Building the Kantorovich potential of four electrons on 11 sites of a kagome lattice

A finite lattice model has four electrons, at most one per site. Along two unit vectors at 60°, the sites are A (0,0), B (1,0), C (2,0), D (3,0), E (0,1), F (2,1), G (1,2), H (2,2), J (3,2), K (0,3), L (2,3):

  A B C D
   E   F
      G H J
     K   L

The Coulomb pair energy 60/r is rounded to w = 60, 35, 30, 23, 20, 17, 17, 14 at squared distances r² = 1, 3, 4, 7, 9, 12, 13, 19. The mean occupations are ρ = A 0.25, B 0.5, C 0.95, D 0.5, E 0.3, F 0.5, G 0.3, H 0.25, J 0.15, K 0.15, L 0.15. A plan is a mixture of configurations (lists of occupied sites) with these means, and V is the least mean repulsion of any plan. No quantum state with these occupations has less.

The pair energies are
   B  C  D  E  F  G  H  J  K  L
A 60 30 20 60 23 23 17 14 20 14
B    60 30 60 35 30 23 17 23 17
C       60 35 60 35 30 23 23 20
D          23 60 30 35 30 20 23
E             30 35 23 17 30 17
F                60 60 35 30 30
G                   60 30 60 35
H                      60 35 60
J                         23 60
K                            30

Given any potential u on the sites, call a configuration's repulsion minus its sum of u its net energy. If c is the lowest of the 330 net energies, averaging gives V ≥ c + Σ u_i ρ_i. Start from u = 0. The lowest configurations are ADJK, ADKL, so V ≥ c = 20 + 14 + 20 + 30 + 20 + 23 = 127.

If every lowest configuration has at most k electrons in a set S, but ρ(S) > k, raising u on S by δ gains δ(ρ(S) − k), until a fuller configuration ties. Each step scans many sets for an S with a large gain. It lists the configurations that are lowest, then one that ties with them soonest and its present net energy.
1. S = CDF has ρ = 1.95 but gets 1 from ADJK, ADKL. ACDL has 2 there, at 167, so δ = 40. Now u = (0, 0, 40, 40, 0, 40, 0, 0, 0, 0, 0), c = 87, V ≥ 165.
2. S = BCGH has ρ = 2 but gets at most 1 from ACDL, ADJK, ADKL. ACDH has 2 there, at 192 − 40 − 40 = 112, so δ = 25. Now u = (0, 25, 65, 40, 0, 40, 25, 25, 0, 0, 0), c = 62, V ≥ 190.
3. S = BEF has ρ = 1.3 but gets none from ACDH, ACDL. ACFL has 1 there, at 177 − 65 − 40 = 72, so δ = 10. Now u = (0, 35, 65, 40, 10, 50, 25, 25, 0, 0, 0), c = 62, V ≥ 203.
4. S = BCDF has ρ = 2.45 but gets 2 from ACDH, ACDL, ACFL. BCDL has 3 there, at 210 − 35 − 65 − 40 = 70, so δ = 8. Now u = (0, 43, 73, 48, 10, 58, 25, 25, 0, 0, 0), c = 46, V ≥ 206.6.
5. S = ABCEGK has ρ = 2.45 but gets at most 2 from ACDH, ACDL, ACFL, BCDL, BDFL. ACDG has 3 there, at 198 − 73 − 48 − 25 = 52, so δ = 6. Now u = (6, 49, 79, 48, 16, 58, 31, 25, 0, 6, 0), c = 34, V ≥ 209.3.
6. S = ABEFGH has ρ = 2.1 but gets at most 2 from ACDG, ACDH, ACDK, ACDL, ACFL, BCDK, BCDL. ACFH has 3 there, at 220 − 6 − 79 − 58 − 25 = 52, so δ = 18. Now u = (24, 67, 79, 48, 34, 76, 49, 43, 0, 6, 0), c = −2, V ≥ 211.1.
7. S = BCDEFJ has ρ = 2.9 but gets 2 from ACDG, ACDH, ACFH, ACFL. BCFL has 3 there, at 222 − 67 − 79 − 76 = 0, so δ = 2. Now u = (24, 69, 81, 50, 36, 78, 49, 43, 2, 6, 0), c = −6, V ≥ 212.9.
8. S = ABCDEFJ has ρ = 3.15 but gets 3 from ACDG, ACDH, ACFH, ACFL, BCFL, BCGJ. ACFJ has 4 there, at 185 − 24 − 81 − 78 − 2 = 0, so δ = 6. Now u = (30, 75, 87, 56, 42, 84, 49, 43, 8, 6, 0), c = −24, V ≥ 213.8.
9. S = CEK has ρ = 1.4 but gets 1 from ACDG, ACDH, ACFH, ACFJ, ACFL, BCFJ, BCFL, BCGJ. CDEH has 2 there, at 206 − 87 − 56 − 42 − 43 = −22, so δ = 2. Now u = (30, 75, 89, 56, 44, 84, 49, 43, 8, 8, 0), c = −26, V ≥ 214.6.
10. S = EFGK has ρ = 1.25 but gets at most 1 from ACDG, ACDH, ACFH, ACFJ, ACFL, BCFJ, BCFL, BCGJ, CDEH. ACFK has 2 there, at 186 − 30 − 89 − 84 − 8 = −25, so δ = 1. Now u = (30, 75, 89, 56, 45, 85, 50, 43, 8, 9, 0), c = −27, V ≥ 214.85.
11. S = ABE has ρ = 1.05 but gets 1 from ACDG, ACFH, ACFJ, ACFK, ACFL, BCFJ, BCFK, BCFL, BCGJ, BDFK, CDEH, CEFJ, CEFL. BDEH has 2 there, at 194 − 75 − 56 − 45 − 43 = −25, so δ = 2. Now u = (32, 77, 89, 56, 47, 85, 50, 43, 8, 9, 0), c = −29, V ≥ 214.95.
12. S = BCDEFG has ρ = 3.05 but gets at most 3 from ACDG, ACFH, ACFJ, ACFK, ACFL, BCFJ, BCFK, BCFL, BCGJ, BDEH, BDFK, CDEH, CEFJ, CEFL. BCDG has 4 there, at 245 − 77 − 89 − 56 − 50 = −27, so δ = 2. Now u = (32, 79, 91, 58, 49, 87, 52, 43, 8, 9, 0), c = −35, V ≥ 215.05.
13. S = FGH has ρ = 1.05 but gets 1 from ACDG, BCDG, BCFJ, BCFK, BCFL, BCGJ, BDEF, BDEH, BDFK, CDEH, CEFJ, CEFL. ACFH has 2 there, at 220 − 32 − 91 − 87 − 43 = −33, so δ = 2. Now u = (32, 79, 91, 58, 49, 89, 54, 45, 8, 9, 0), c = −37, V ≥ 215.15.

The lowest configurations can now be mixed into ρ, and such a plan attains the bound:
probability | configuration | repulsion | sum of u
0.2 | ACDG | 30 + 20 + 23 + 60 + 35 + 30 = 198 | 235
0.15 | BCFK | 60 + 35 + 23 + 60 + 23 + 30 = 231 | 268
0.15 | BCFL | 60 + 35 + 17 + 60 + 20 + 30 = 222 | 259
0.15 | CDEH | 60 + 35 + 30 + 23 + 35 + 23 = 206 | 243
0.1 | BCDG | 60 + 30 + 30 + 60 + 35 + 30 = 245 | 282
0.1 | CEFJ | 35 + 60 + 23 + 30 + 17 + 35 = 200 | 237
0.05 | ACFH | 30 + 23 + 17 + 60 + 30 + 60 = 220 | 257
0.05 | BCFJ | 60 + 35 + 17 + 60 + 23 + 35 = 230 | 267
0.05 | BDEH | 30 + 60 + 23 + 23 + 35 + 23 = 194 | 231
Hence V = 0.2·198 + 0.15·231 + 0.15·222 + 0.15·206 + 0.1·245 + 0.1·200 + 0.05·220 + 0.05·230 + 0.05·194 = 215.15, which is 59.98 below the mean field, Σ_{i<j} w_ij ρ_i ρ_j ≈ 275.13. Relative to that 59.98, the gap was 147% initially, 20% after step 3, 3.8% after step 7, 0.50% after step 10 and 0.17% after step 12.